Hydrogen in a lens-shaped cavity and an electric field

Hard paraboloids keep an electron to r + z < 8 and r − z < 8, with H = −½∇² − 1/r + 0.05z, in atomic units. Enclose E, the lowest level with L_z = 1, in the 3D continuum.

Bounds are rounded outwards (lower ones down, upper ones up), as are the least and greatest ratios before they are added. Gaps come from the printed numbers.

The cavity runs from z = −4 to 4, so the free atom gives E ≥ −0.125 − 0.2.

With ξ = r + z, η = r − z and ψ = (x + iy) f(ξ)g(η), r(H − ε)ψ/ψ = α(ξ) + β(η) − 1, where
  αf = −ξf″ − 2f′ + (0.0125ξ² − ½εξ)f,
  βg = −ηg″ − 2g′ + (−0.0125η² − ½εη)g.
For positive f and g that vanish at the wall, min α + min β ≥ 1 proves E ≥ ε, and max α + max β ≤ 1 proves E ≤ ε, since (H − ε)ψ/ψ then has one sign (Barta). Put ξ = 8t in f and η = 8t in g, with derivatives in t from now on. When a quotient's numerator and denominator are expanded in t^j(1 − t)^(n − j), it is a weighted mean of the ratios of their coefficients.

At ε = −0.07:
  αf = −0.125t f″ − 0.25f′ + (0.28t + 0.8t²)f, and a finite α needs f″(1) = −2f′(1),
  f = (1 − t)(4 − 6t + 4t² − t³) = 4 − 10t + 10t² − 5t³ + t⁴,
  α = (2.5 − 3.88t + 4.02t² − 3.68t³ + 2.92t⁴ − 0.8t⁵)/(4 − 6t + 4t² − t³),
  with ratios 2.5/4 ≈ 0.6250, 8.62/14 ≈ 0.6157, 13.5/20 ≈ 0.6750, 10.1/15 ≈ 0.6733, 4.6/6 ≈ 0.7667, 1.08/1 ≈ 1.0800.
  βg = −0.125t g″ − 0.25g′ + (0.28t − 0.8t²)g, and a finite β needs g″(1) = −2g′(1),
  g = (1 − t)(4 − 3t + 2t² − t³) = 4 − 7t + 5t² − 3t³ + t⁴,
  β = (1.75 − 0.88t − 1.54t² + 2.96t³ − 1.88t⁴ + 0.8t⁵)/(4 − 3t + 2t² − t³),
  with ratios 1.75/4 ≈ 0.4375, 7.87/17 ≈ 0.4629, 12.44/30 ≈ 0.4147, 10.56/27 ≈ 0.3911, 4.65/12 ≈ 0.3875, 1.21/2 ≈ 0.6050.
Since 0.615 + 0.387 > 1, E ≥ −0.07.

At ε = −0.01:
  αf = −0.125t f″ − 0.25f′ + (0.04t + 0.8t²)f,
  f = (1 − t)(8 − 11t + 6t² − t³) = 8 − 19t + 17t² − 7t³ + t⁴,
  α = (4.75 − 7.68t + 8.46t² − 8.56t³ + 4.76t⁴ − 0.8t⁵)/(8 − 11t + 6t² − t³),
  with ratios 4.75/8 ≈ 0.5938, 16.07/29 ≈ 0.5541, 25.24/42 ≈ 0.6010, 18.24/31 ≈ 0.5884, 6.05/12 ≈ 0.5042, 0.93/2 ≈ 0.4650.
  βg = −0.125t g″ − 0.25g′ + (0.04t − 0.8t²)g,
  g = (1 − t)(7 − 3t + t² − t³) = 7 − 10t + 4t² − 2t³ + t⁴,
  β = (2.5 − 0.22t − 3.22t² + 2.44t³ − 0.84t⁴ + 0.8t⁵)/(7 − 3t + t² − t³),
  with ratios 2.5/7 ≈ 0.3571, 12.28/32 ≈ 0.3838, 20.9/59 ≈ 0.3542, 16.46/54 ≈ 0.3048, 6/24 ≈ 0.2500, 1.46/4 ≈ 0.3650.
Since 0.601 + 0.384 < 1, E ≤ −0.01.

Polynomials fitted to flatten α and β do better, and are checked exactly. Numerical solutions guide the fits and each ε. The ranges are taken at ε ≈ E, and gaps are relative to the free level's binding 1/8. Degrees 2 and 3 gave no enclosure.
degree | range of α | range of β | lower | upper | relative gap | seconds
4 | 0.017 | 0.048 | −0.055 | −0.026 | 0.23 | 0.1
6 | 0.0016 | 5.8e-4 | −0.03969 | −0.03885 | 0.0067 | 0.1
8 | 1.8e-5 | 5.0e-6 | −0.0392974 | −0.0392883 | 7.3e-5 | 0.1
11 | 1.1e-8 | 5.1e-9 | −0.0392928501 | −0.0392928438 | 5.0e-8 | 0.2
α and β approach the separation constants 0.6116 and 0.3884 (uncertified).

Varying the limit on r + z:
limit on r + z | lower | upper
5.6 | 0.01724 | 0.01725
7.2 | −0.02770 | −0.02769
8 | −0.03930 | −0.03929
11.2 | −0.05654 | −0.05653